Bottom of the lowest band, from local energies, in a face-centred cubic lattice with space group Fm3̄m

A particle in the infinite continuum has H = −∇² + V, where

V = 10 C₁ − 2.5 C₂ + C₃
C₁ = cos x cos y cos z
C₂ = cos 2x + cos 2y + cos 2z
C₃ = cos(2x + 2y) + cos(2x − 2y) + cyclic

Lengths are in units of a/2π and energies of (2πħ/a)²/2m, for a cube of side a. Reciprocal vectors G = (h, j, l) have integer entries that are all even or all odd, and |G|² = h² + j² + l². Bound the least energy E₀, which is measured from V's mean. “+ cyclic” adds the two images, under x → y → z → x, of all the terms before it in its sum.

Bounds are rounded outwards (lower ones down, upper ones up). Percentages come from the printed numbers.

Term by term V ≥ −(10×1 + 2.5×3 + 1×6) = −23.5, and subdividing the cell proves V ≥ v = −11.6. To improve on E₀ ≥ −11.6, write H = (∇ + ∇S)†·(∇ + ∇S) + ε, with S real and periodic. Here ε = V + ∇²S − |∇S|² is the local energy of exp(−S). The first term is nonnegative and annihilates exp(−S), so min ε ≤ E₀ ≤ max ε (Barta).

Build S from C₁, C₂ and C₃. Each symmetrized wave C below has −∇²C = tC, so its coefficient in ∇Cᵢ·∇Cⱼ is that in CᵢCⱼ times (tᵢ + tⱼ − t)/2.

wave | t | size at most
C₁ | 3 | 1
C₂ | 4 | 3
C₃ | 8 | 6
C₄ = cos 3x cos y cos z + cyclic | 11 | 3
C₅ = cos 2x cos 2y cos 2z | 12 | 1
C₆ = cos 4x + cos 4y + cos 4z | 16 | 3
C₇ = cos 3x cos 3y cos z + cyclic | 19 | 3
C₈ = cos 4x cos 2y + cos 4x cos 2z + cyclic | 20 | 6
C₉ = cos 4x cos 2y cos 2z + cyclic | 24 | 3
C₁₀ = cos(4x + 4y) + cos(4x − 4y) + cyclic | 32 | 6

C₁² = 1/8 + (1/8) C₂ + (1/16) C₃ + (1/8) C₅, so |∇C₁|² = 3/8 + (1/8) C₂ − (1/16) C₃ − (3/8) C₅
C₁C₂ = (3/2) C₁ + (1/2) C₄, so ∇C₁·∇C₂ = 3 C₁ − C₄
C₁C₃ = (3/2) C₁ + C₄ + (1/2) C₇, so ∇C₁·∇C₃ = 6 C₁ − 2 C₇
C₂² = 3/2 + C₃ + (1/2) C₆, so |∇C₂|² = 6 − 2 C₆
C₂C₃ = 2 C₂ + 6 C₅ + C₈, so ∇C₂·∇C₃ = 8 C₂ − 4 C₈
C₃² = 3 + 2 C₃ + 2 C₆ + 4 C₉ + (1/2) C₁₀, so |∇C₃|² = 24 + 8 C₃ − 16 C₉ − 4 C₁₀

For S = s₁C₁ + s₂C₂ + s₃C₃, ε has mean −0.375 s₁² − 6 s₂² − 24 s₃², and its terms include C₁ times 10 − 3 s₁ − 6 s₁s₂ − 12 s₁s₃, C₂ times −2.5 − 4 s₂ − 0.125 s₁² − 16 s₂s₃ and C₃ times 1 − 8 s₃ + 0.0625 s₁² − 8 s₃².

The coefficients 10/3, −0.625 and 0.125 would make ∇²S cancel V. Tuned for a term-by-term estimate, S = −0.43 C₂ + 0.11 C₃ gives
ε = −1.3998 + 10 C₁ − 0.0232 C₂ + 0.0232 C₃ + 0.3698 C₆ − 0.3784 C₈ + 0.1936 C₉ + 0.0484 C₁₀.
The waves add up to at most 14.460 in size, so E₀ ≥ −15.86, which is no better than v.

Tuned for the true minimum, S = 2.1 C₁ − 0.26 C₂ + 0.09 C₃ gives
ε = −2.25375 + 4.708 C₁ − 1.63685 C₂ + 0.490825 C₃ − 1.092 C₄ + 1.65375 C₅ + 0.1352 C₆ + 0.756 C₇ − 0.1872 C₈ + 0.1296 C₉ + 0.0324 C₁₀.
Subdivision proves −6.78 ≤ ε ≤ 6.1 everywhere.

Since min ε is concave in S, it can be maximized numerically, and then proved by subdivision. The listed waves join S in order of their terms' sizes in the last ε above. The shortfall is measured from the upper end of −6.246 ≤ E₀ ≤ −6.245, which Ritz's method and a Schur complement give in 903 fully symmetric functions (the ground state is positive, so it has that symmetry).

waves in S | rounded coefficients of C₁, C₂, C₃ | E₀ ≥ | relative shortfall | time
C₁, C₂ and C₃ | 2.1, −0.25, 0.10 | −6.69 | 7.1% | 0.8 s
+ C₄, C₇ | 1.3, −0.51, 0.04 | −6.59 | 5.5% | 0.6 s
+ C₅, C₆, C₈ | 2.5, −0.36, 0.11 | −6.38 | 2.2% | 0.6 s

The dual of the first row minimizes the energy over densities subject only to the uncertainty relation ⟨−∇²⟩ ≥ (9/4) ⟨C₁⟩²/⟨3/8 + (1/8) C₂ − (1/16) C₃ − (3/8) C₅⟩ and those for other mixtures of C₁, C₂ and C₃. These means are uncertified:

mean of | relaxed density | ground state
C₁ | −0.65 | −0.67
C₂ | 1.7 | 1.8
C₃ | 1.8 | 2.0
−∇² | 2.2 | 2.8

Second-order perturbation theory gives −10²×(1/8)/3 − 2.5²×(3/2)/4 − 1²×3/8 ≈ −6.885, which is provably too low, by about 10% of |E₀|.